A donor with three different masses

The masses along x, y and z are 1, 4 and 10. In effective atomic units H = ½p_x² + 0.125p_y² + 0.05p_z² − 1/r. Enclose E, the second level with odd parity under x → −x, odd parity under y → −y and odd parity under z → −z, in the 3D continuum.

Bounds are rounded outwards (lower ones down, upper ones up), and each ε up to which W ≥ 0 is proved is rounded down. Gaps and percentages come from the printed numbers.

Lowering every inverse mass to 0.1 leaves a Coulomb level with n = 5, so E ≥ −1/(2·0.1·5²) ≥ −0.20000.

To prove E ≥ ε, show that H − ε has at most one negative eigenvalue. For a share t of the kinetic energy, write H − ε = [t(p² + λ²)/2 − 1/r] + W. The bracket is diagonal in the Sturmians, which are Coulomb functions with the common exponent λ and ⟨1/r⟩ = 1. Its entries are tλn − 1, with n = radial nodes + ℓ + 1, so only the first few are negative. W is a sum of squares ‖Xψ‖². Projecting each Xψ on a few Sturmians can only lower it, and leaves a finite matrix (Bazley–Fox).

Take t = 0.1, λ = 1.45 and ε = −0.10513, so that W = 0.45p_x² + 0.075p_y² + 0.000005. Drop the last term, which is positive. Let c₁ to c₅ be ψ's coefficients on (nℓ, abs(m)) = (4f, 2), (5f, 2), (6f, 2), (6h, 4), (6h, 2). The bracket is nonnegative on all others, and on these it gives
  −0.42c₁² − 0.275c₂² − 0.13c₃² − 0.13c₄² − 0.13c₅².
Projected on n ≤ 5, the term in p_x² adds
  0.8203(c₁ + (5√2/44)c₂ − (1/11)c₃ − (7√15/44)c₄ + (7√5/44)c₅)²
  + 0.4449(c₂ + (√2/3)c₃ + (√30/30)c₄ − (√10/30)c₅)²
  + 0.3263(c₃)²
  + 0.3263(c₄)²
  + 0.3263(c₅)².
The term in p_y² adds
  0.1367(c₁ + (5√2/44)c₂ − (1/11)c₃ + (7√15/44)c₄ + (7√5/44)c₅)²
  + 0.07415(c₂ + (√2/3)c₃ − (√30/30)c₄ − (√10/30)c₅)²
  + 0.05438(c₃)²
  + 0.05438(c₄)²
  + 0.05438(c₅)².
The sum has the diagonal 0.537, 0.269, 0.374, 0.631, 0.378. Eliminating c₅ down to c₁ gives the pivots 0.378, 0.566, 0.362, 0.122, −0.124. With only one negative pivot, E ≥ −0.10513.

Now every square is projected on n ≤ N + 1 and ℓ ≤ max ℓ + 1. The upper bound is Rayleigh–Ritz's on n ≤ N, with its own λ, and both are checked in interval arithmetic.
N | max ℓ | functions | λ | t | lower | upper | gap/binding | seconds, given λ
5 | 4 | 2 | 1.3 | 0.097 | −0.082 | −0.044 | 0.62 | 0.05
6 | 5 | 5 | 1.2 | 0.099 | −0.075 | −0.047 | 0.46 | 0.05
8 | 7 | 14 | 1.2 | 0.092 | −0.0669 | −0.0566 | 0.17 | 0.06
10 | 9 | 30 | 1 | 0.099 | −0.0628 | −0.0595 | 0.054 | 0.06
13 | 12 | 70 | 1 | 0.099 | −0.06142 | −0.06091 | 0.0083 | 0.07
17 | 13 | 154 | 1.2 | 0.085 | −0.061248 | −0.061130 | 0.0019 | 0.1
23 | 15 | 336 | 1.2 | 0.085 | −0.061209 | −0.061180 | 4.7e-4 | 0.3
31 | 18 | 672 | 1 | 0.099 | −0.0611997 | −0.0611933 | 1.0e-4 | 4
The binding energy obeys 0.0611933 ≤ −E ≤ 0.0611997, and relative gaps use its lower end. The earlier lower bounds fall short of the best upper one by 227% (heaviest mass) and 72% (the worked projection).

At N = 17 and ε = −0.061248, W = 0.4575p_x² + 0.0825p_y² + 0.0075p_z² + 0.000048. Without the term in p_x², the bound is −0.152; without p_y², the bound is −0.081; without p_z², the bound is −0.0640.

Keeping only the lowest angular momenta, at N = 17 and the same λ, with t searched afresh:
max ℓ | its weight in ψ at N = 31 (uncertified) | lower | upper
3 | 0.6951 | none found | −0.0444
5 | 0.2092 | −0.0681 | −0.0546
7 | 0.0679 | −0.0641 | −0.0587
9 | 0.0205 | −0.06200 | −0.06037
11 | 0.0055 | −0.06140 | −0.06095

At N = 17 and λ = 1.2, a small t leaves more Sturmians with tλn < 1, and a large t makes W ≥ 0 fail sooner:
t | 1/(tλ) | W ≥ 0 is proved up to ε = | lower
0.009 | 92.6 | −0.00648 | none found
0.02 | 41.7 | −0.01440 | none found
0.05 | 16.7 | −0.03600 | −0.06131
0.085 | 9.80 | −0.06120 | −0.061248
0.092 | 9.06 | −0.06624 | −0.06625

The best Ritz function's moments (uncertified) are ⟨1/r⟩ ≈ 0.122, ⟨x²⟩ ≈ 56.8, ⟨y²⟩ ≈ 28.2, ⟨z²⟩ ≈ 27.1, ⟨p_x²⟩ ≈ 0.0563, ⟨p_y²⟩ ≈ 0.135 and ⟨p_z²⟩ ≈ 0.324.

Other levels, bounded the same way:
sector | level | lower | upper | level − E ≥ | ≤
even in x, even in y, even in z | 1 | −1.50920 | −1.50889 | −1.44801 | −1.44769
even in x, even in y, odd in z | 1 | −0.562604 | −0.562567 | −0.501411 | −0.501367
even in x, odd in y, even in z | 1 | −0.412024 | −0.411986 | −0.350831 | −0.350786
odd in x, odd in y, odd in z | 1 | −0.088645 | −0.088640 | −0.027452 | −0.027440

Varying the mass along z:
mass along z | binding at least | at most
3 | 0.043693 | 0.043695
7 | 0.055575 | 0.055580
10 | 0.061193 | 0.061200
14 | 0.06669 | 0.06683